Two electrons on a ring with two barriers

Two electrons (ħ = m = 1) move in the continuum on a ring of circumference 10, with −5 ≤ x ≤ 5, in the potential v(x) = 0.2χ[−2.75, −2.25] + 2χ[2.25, 2.75], where χ is 1 on its interval and 0 elsewhere. They have the softened Coulomb repulsion w(r) = 1/√(r² + 0.25) along the chord r = (10/π)|sin(πΔx/10)|. E is the lowest singlet without flux. What does a flux Φ of half a quantum do?

Bounds, including those on w and one-electron levels, are rounded outwards (lower ones down, upper ones up). Tabulated gaps come from the printed numbers.

The lowest one-electron levels are:
Φ | orbital | free wavenumber | energy to first order in v | certified at least
0 | 1 | 0 | 0 + 0.110 | 0.052
0 | 2, 3 | ±(1/5)π | 0.197 + 0.110 ± 0.108 | 0.199, 0.354
0 | 4, 5 | ±(2/5)π | 0.790 + 0.110 ± 0.103 | 0.796, 0.990
½ | 1, 2 | ±(1/10)π | 0.049 + 0.110 ± 0.090 | 0.068, 0.147
Dropping w gives E ≥ 2 × 0.052 = 0.104, and w ≥ w(10/π) ≥ 0.310 raises that to 0.414.

A preliminary trial state gives E ≤ 0.58. Bazley's inequality w ≥ P[P(w + c)⁻¹P]⁻¹P − c holds for any projection P and shift c > 0. If P keeps the orbital products with energy under the cutoff 0.58 + c, all others stay at or above 0.58, and a finite matrix gives the bound. For the orbitals (1,1) alone, ⟨w⟩ ≈ 0.700 would become 1/0.6254 − 1 ≈ 0.599 at c = 1. The cutoff 1.58 keeps twelve singlets and gives 0.575. The best trial state's main configurations in the first eight orbitals have these uncertified weights.
orbitals | energy | in that matrix's lowest state | in the best trial state
(1,1) | 2 × 0.052 = 0.104 | 0.7179 | 0.7150
(2,2) | 2 × 0.199 = 0.398 | 0.2053 | 0.2071
(1,3) | 0.052 + 0.354 = 0.406 | 0.0547 | 0.0551
(3,3) | 2 × 0.354 = 0.708 | 0.0211 | 0.0215
(2,4) | 0.199 + 0.796 = 0.995 | 0.0007 | 0.0007
(1,5) | 0.052 + 0.990 = 1.042 | 0.0003 | 0.0003
all others | – | under 0.0005 | 0.0003

Rayleigh–Ritz gives upper bounds, and gaps are relative to w's effect, 0.472.
c | cutoff | states | lower | upper | gap | time
1 | 1.58 | 12 | 0.57533 | 0.57615 | 0.17% | 20 ms
3 | 3.58 | 30 | 0.57556 | 0.57575 | 0.040% | 20 ms
10 | 10.58 | 90 | 0.575605 | 0.575631 | 0.0055% | 30 ms
30 | 30.58 | 253 | 0.575607 | 0.575627 | 0.0042% | 70 ms
At the fixed cutoff 10.58, c = 0.5 gives 0.575567, c = 5 gives 0.575600, c = 10 gives 0.575605 and c = 11 gives only the omitted states' 10.58 − 11 = −0.42. Altogether 0.575607 ≤ E ≤ 0.575627. Even without w, the enclosures of the orbital energies would leave a gap of 1.3×10⁻⁵.

The same method encloses the other states.
state | bound without w | main orbitals and weight | lower | upper | minus E
lowest triplet at Φ = 0 | 0.251 | (1,2), 98% | 0.618211 | 0.618225 | [0.042584, 0.042618]
lowest singlet at Φ = ½ | 0.136 | (1,1), 56% | 0.609342 | 0.609357 | [0.033715, 0.033750]
lowest triplet at Φ = ½ | 0.215 | (1,2), 98% | 0.586277 | 0.586296 | [0.010650, 0.010689]
The flux raises the ground state by between 0.010650 and 0.010689. The ground state is a singlet at Φ = 0 and a triplet at Φ = ½.

Other repulsions give:
w | ground state at Φ = 0 | at Φ = ½ | shift
0.1/√(r² + 0.25) | singlet [0.16983, 0.16986] | singlet [0.20633, 0.20634] | [0.03647, 0.03651]
0.25/√(r² + 0.25) | singlet [0.25515, 0.25517] | singlet [0.29405, 0.29406] | [0.03888, 0.03891]
0.5/√(r² + 0.25) | singlet [0.37424, 0.37427] | triplet [0.40392, 0.40395] | [0.02965, 0.02971]
1.5/√(r² + 0.25) | singlet [0.76003, 0.76006] | triplet [0.76470, 0.76472] | [0.00464, 0.00469]